Temple–Kato bounds from the top down for a particle on the 3-sphere

(a) A particle on the unit 3-sphere has H = −∇² + V with V = cos θ + (1/4) cos²θ + (1/2) cos³θ (ħ²/2m = 1), where θ is the angle from a pole. E₀ < E₁ < … are its levels among functions of θ alone. Starting from a crude lower bound on E₂, enclose E₁ and then E₀.
(b) As in (a), with V = cos θ + (1/4) cos²θ + cos³θ.

Bounds are rounded outwards (lower ones down, upper ones up), and energy variances are rounded up. Gaps and percentages come from the rounded numbers as printed.

(a) Here ∇²ψ = ψ″ + 2ψ′ cot θ, with weight sin²θ. With c = cos θ ∈ [−1, 1], V = c³/2 + c²/4 + c.

Without V, level n is n(n + 2). Since
  V + 5/4 = c³/2 + c²/4 + c + 5/4 = (c + 1)[(1/2)(c − 1/4)² + 39/32] ≥ 0
min–max gives E₂ ≥ 8 − 5/4 = 27/4.

Write η for a state's mean energy and σ² for its variance. For χ = 1/6 + c − 4c²/15, (H − 3)χ = −2c⁵/15 + 13c⁴/30 + c³/15 − 7c²/24 + c/6 + 1/30. Averaging over the normalized measure, ⟨cⁿ⁺²⟩/⟨cⁿ⟩ = (n + 1)/(n + 4) and odd moments vanish, so ⟨c²⟩ = 1/4, ⟨c⁴⟩ = 1/8, ⟨c⁶⟩ = 5/64, ⟨c⁸⟩ = 7/128 and ⟨c¹⁰⟩ = 21/512. Then
  ‖χ‖² = ⟨16c⁴/225 − 8c³/15 + 41c²/45 + c/3 + 1/36⟩ = 2/225 + 41/180 + 1/36 = 119/450
  (χ, (H − 3)χ) = ⟨8c⁷/225 − 56c⁶/225 + 59c⁵/150 + 13c⁴/60 − 13c³/40 + 131c²/1200 + 11c/180 + 1/180⟩ = −7/360 + 13/480 + 131/4800 + 1/180 = 583/14400
  ‖(H − 3)χ‖² = ⟨4c¹⁰/225 − 26c⁹/225 + 17c⁸/100 + 61c⁷/450 − 527c⁶/1800 + 29c⁵/300 + 1961c⁴/14400 − 167c³/1800 + c²/120 + c/90 + 1/900⟩ = 7/9600 + 119/12800 − 527/23040 + 1961/115200 + 1/480 + 1/900 = 283/38400
so η₁ = 3 + (583/14400)/(119/450) = 12007/3808 and σ₁² = (283/38400)/(119/450) − (583/3808)² < 0.00443. As (H − E₁)(H − 27/4) ≥ 0, E₁ ≥ 12007/3808 − 0.00443/(27/4 − 12007/3808) > 3.15186.

Now E₁ ≥ 25/8 serves in Temple's inequality for the lowest level. For ψ = 1 − 2c/5, Hψ = −c⁴/5 + 2c³/5 − 3c²/20 − c/5. With the same moments,
  ‖ψ‖² = ⟨4c²/25 − 4c/5 + 1⟩ = 1/25 + 1 = 26/25
  (ψ, Hψ) = ⟨2c⁵/25 − 9c⁴/25 + 23c³/50 − 7c²/100 − c/5⟩ = −9/200 − 7/400 = −1/16
  ‖Hψ‖² = ⟨c⁸/25 − 4c⁷/25 + 11c⁶/50 − c⁵/25 − 11c⁴/80 + 3c³/50 + c²/25⟩ = 7/3200 + 11/640 − 11/640 + 1/100 = 39/3200
so η = (−1/16)/(26/25) = −25/416 and σ² = (39/3200)/(26/25) − (25/416)² < 0.00811. Thus E₀ ≥ −25/416 − 0.00811/(25/8 + 25/416) > −0.06265.

Since E₀ ≤ −25/416, also (H + 25/416)(H − E₁) ≥ 0, and χ gives Kato's E₁ ≤ 12007/3808 + 0.00443/(12007/3808 + 25/416) < 3.15448.

So −0.06265 ≤ E₀ ≤ −0.06009, a gap of 0.22% of the zero-point energy (1.19). Numerically (uncertified) E₀ ≈ −0.060977. On the same scale the lower bound misses it by 0.14%, and the upper by 0.075%. The interval 3.15186 ≤ E₁ ≤ 3.15448, around the numerical 3.152662, is 0.082% of the numerical spacing.

(b) With c = cos θ ∈ [−1, 1], V = c³ + c²/4 + c.

Without V, level n is n(n + 2). Since
  V + 7/4 = c³ + c²/4 + c + 7/4 = (c + 1)[(c − 3/8)² + 103/64] ≥ 0
min–max gives E₂ ≥ 8 − 7/4 = 25/4.

For χ = 5/24 + c − c²/3, (H − 3)χ = −c⁵/3 + 11c⁴/12 + c³/8 − 59c²/96 + 5c/24 + 1/24. Averaging over the normalized measure, ⟨cⁿ⁺²⟩/⟨cⁿ⟩ = (n + 1)/(n + 4) and odd moments vanish, so ⟨c²⟩ = 1/4, ⟨c⁴⟩ = 1/8, ⟨c⁶⟩ = 5/64, ⟨c⁸⟩ = 7/128 and ⟨c¹⁰⟩ = 21/512. Then
  ‖χ‖² = ⟨c⁴/9 − 2c³/3 + 31c²/36 + 5c/12 + 25/576⟩ = 1/72 + 31/144 + 25/576 = 157/576
  (χ, (H − 3)χ) = ⟨c⁷/9 − 23c⁶/36 + 29c⁵/36 + 25c⁴/48 − 379c³/576 + 17c²/256 + 49c/576 + 5/576⟩ = −115/2304 + 25/384 + 17/1024 + 5/576 = 373/9216
  ‖(H − 3)χ‖² = ⟨c¹⁰/9 − 11c⁹/18 + 109c⁸/144 + 23c⁷/36 − 5c⁶/4 + 77c⁵/384 + 1555c⁴/3072 − 283c³/1152 − c²/128 + 5c/288 + 1/576⟩ = 7/1536 + 763/18432 − 25/256 + 1555/24576 − 1/512 + 1/576 = 93/8192
so η₁ = 3 + (373/9216)/(157/576) = 7909/2512 and σ₁² = (93/8192)/(157/576) − (373/2512)² < 0.0197. As (H − E₁)(H − 25/4) ≥ 0, E₁ ≥ 7909/2512 − 0.0197/(25/4 − 7909/2512) > 3.1421.

Now E₁ ≥ 25/8 serves in Temple's inequality for the lowest level. For ψ = 1 − c/2 + c²/12, Hψ = c⁵/12 − 23c⁴/48 + 23c³/24 + 5c²/12 − c/2 − 1/6. With the same moments,
  ‖ψ‖² = ⟨c⁴/144 − c³/12 + 5c²/12 − c + 1⟩ = 1/1152 + 5/48 + 1 = 1273/1152
  (ψ, Hψ) = ⟨c⁷/144 − 47c⁶/576 + 29c⁵/72 − 133c⁴/144 + 17c³/24 + 47c²/72 − 5c/12 − 1/6⟩ = −235/36864 − 133/1152 + 47/288 − 1/6 = −4619/36864
  ‖Hψ‖² = ⟨c¹⁰/144 − 23c⁹/288 + 299c⁸/768 − 163c⁷/192 + 251c⁶/576 + 5c⁵/4 − 5c⁴/8 − 53c³/72 + c²/9 + c/6 + 1/36⟩ = 7/24576 + 2093/98304 + 1255/36864 − 5/64 + 1/36 + 1/36 = 1083/32768
so η = (−4619/36864)/(1273/1152) = −4619/40736 and σ² = (1083/32768)/(1273/1152) − (4619/40736)² < 0.0171. Thus E₀ ≥ −4619/40736 − 0.0171/(25/8 + 4619/40736) > −0.1187.

Since E₀ ≤ −4619/40736, also (H + 4619/40736)(H − E₁) ≥ 0, and χ gives Kato's E₁ ≤ 7909/2512 + 0.0197/(7909/2512 + 4619/40736) < 3.1546.

So −0.1187 ≤ E₀ ≤ −0.1133, a gap of 0.33% of the zero-point energy (1.64). Numerically (uncertified) E₀ ≈ −0.11467. On the same scale the lower bound misses it by 0.25%, and the upper by 0.084%. The interval 3.1421 ≤ E₁ ≤ 3.1546, around the numerical 3.14716, is 0.38% of the numerical spacing.